A moment hierarchy for spins 1 on a 12-site fragment of the body-centred cubic lattice

All 12 sites have spin s = 1. H = Σ J Sᵢ·Sⱼ over 16 bonds:
J = 1 on 1–3, 1–4, 2–3, 2–4, 3–5, 3–6, 4–7, 4–8, 5–9, 5–10, 6–9, 6–10, 7–11, 7–12, 8–11, 8–12
It has 531,441 states and 64 site symmetries. Enclose its ground-state energy E₀.

Bounds are rounded outwards (lower ones down, upper ones up). Gaps and percentages come from the printed bounds.

Luttinger–Tisza. As a matrix, J + diag(μ) ⪰ 0 for μ = 2 on {1,2,9,10,11,12}, 4 on {3,4} and 3 on {5,6,7,8}. Then H + ½Σ μSᵢ² is a sum of squares, and E₀ ≥ −½Σ μ s(s+1) = −½(6×2×2 + 2×4×2 + 4×3×2) ≥ −32.000. With s² instead, unentangled states have ⟨H⟩ ≥ −16.000.

Or split H into solvable pieces and their symmetry images, and add up the minima. S(A) sums the spins on the sites A:
  S(5,6)·S(3,9,10) ≥ −2×(3 + 1) = −8; likewise S(7,8)·S(4,11,12)
  S(1,2)·S(3,4) ≥ −2×(2 + 1) = −6
So E₀ ≥ −2×8 − 6 = −22. Luttinger–Tisza's optimum would make S(5,6)·S(3,9,10) ≈ −12.0, below its minimum.

From above, couple spins of sizes a and b to c (a ⊗ b → c), step by step. In a coupled state Sᵢ acts as gᵢS(A) (projection theorem), with g = 1 at first. Joining A to B adds the energy K times the product S(A)·S(B), where K = Σ J gᵢgⱼ over the bonds between them:
  Align S(1,2) to 2: g = 1/2.
  Align S(3,9,10) to 3: g = 1/3.
  Align S(4,11,12) to 3: g = 1/3.
  Align S(5,6) to 2: g = 1/2.
  Align S(7,8) to 2: g = 1/2.
  S(4,11,12) with S(7,8), 3 ⊗ 2 → 1: product (2 − 12 − 6)/2 = −8, K = 6×1×(1/3)×(1/2) = 1, energy −8; g scales by (12 − 8)/2 = 2 and −1.
  S(3,9,10) with S(5,6), 3 ⊗ 2 → 1: product (2 − 12 − 6)/2 = −8, K = 6×1×(1/3)×(1/2) = 1, energy −8; g scales by (12 − 8)/2 = 2 and −1.
  S(1,2) with S(3,5,6,9,10), 2 ⊗ 1 → 1: product (2 − 6 − 2)/2 = −3, K = 2×1×(1/2)×(2/3) = 2/3, energy −2; g scales by (6 − 3)/2 = 3/2 and −1/2.
  S(1,2,3,5,6,9,10) with S(4,7,8,11,12), 1 ⊗ 1 → 0: product (0 − 2 − 2)/2 = −2, K = 2×1×(2/3)×(3/4) = 1, energy −2.
So E₀ ≤ −2×8 − 2×2 = −20, with S = 0.

Matrix-product states of spin 0 keeping 10 and 27 multiplets (0.5 s) certify E₀ ≤ −20.7394 and −20.7394. From below, minimize ⟨H⟩ over moments that obey ⟨O†O⟩ ≥ 0 for O in a growing span of operators, and two commutator conditions that any ground state meets. Quadratics are Sᵢ·Sⱼ, Sᵢ×Sⱼ and the symmetric traceless tensors SᵢᵃSⱼᵇ (also with i = j). Gaps are relative to the best trial energy, −20.7394:
  the identity and the 12 spins, which is Luttinger–Tisza with the best μ (15 moments, <0.1 s): E₀ ≥ −32.000, gap 54%
  + quadratics on the 16 bonds (80 moments, <0.1 s): E₀ ≥ −21.141, gap 1.9%
  + quadratics on 34 pairs within distance 2 (188 moments, 0.2 s): E₀ ≥ −20.836, gap 0.47%
  + quadratics on all 66 pairs (261 moments, 0.4 s): E₀ ≥ −20.810, gap 0.34%
  + ⟨[H, Sᵢ·Sⱼ×Sₖ]⟩ = 0 (261 moments, 0.2 s): E₀ ≥ −20.801, gap 0.30%
  + ⟨[O†, [H, O]]⟩ ≥ 0 (261 moments, 0.8 s): E₀ ≥ −20.781, gap 0.20%
  + Sᵢ(Sⱼ·Sₖ) and Sᵢ·Sⱼ×Sₖ on connected sites (628 moments, 1 s): E₀ ≥ −20.7432, gap 0.018%
So −1.72860 ≤ E₀/12 ≤ −1.72828. Entanglement gains at least −16 + 20.7394 = 4.7394, and the enclosure's width, 0.0038, is 0.080% of that.

The quadratics gain 11.19 in reaching −20.810. That bound falls to −21.561 (7% of the gain lost) without Sᵢ·Sⱼ, falls to −24.800 (36% of the gain lost) without Sᵢ×Sⱼ and barely changes without the tensors.

Uncertified mean ⟨Sᵢ·Sⱼ⟩ in the last relaxation (trial state in brackets), for 50 of the 66 pairs:
  distance 1: −1.292 (−1.291) on 4 pairs like 1–3, −1.081 (−1.082) on 4 pairs like 3–5, −1.406 (−1.406) on 8 pairs like 5–9
  distance 2: 1.000 (1.000) on 1–2, 0.791 (0.792) on 8 pairs like 1–5, 0.845 (0.845) on 3–4, 0.913 (0.914) on 4 pairs like 3–9
  distance 3: −0.895 (−0.897) on 8 pairs like 1–9
  distance 4: 0.650 (0.650) on 4 pairs like 3–11
  distance 5: −0.512 (−0.513) on 8 pairs like 5–11
The pieces' gap of 6.1% arises as the trial state's unrounded correlations give S(5,6)·S(3,9,10) ≈ −7.79 against −8 and S(1,2)·S(3,4) ≈ −5.16 against −6.

With ⟨H⟩ at most the trial energy, quadratics and commutators certify that in any ground state ⟨Sᵢ·Sⱼ⟩, averaged over the 4 pairs like 3–5, is in [−1.11, −1.043], below the unentangled limit −1. Likewise S(S+1) ≤ 0.4, so the total spin is 0. As no loop is frustrated, Lieb–Mattis agrees.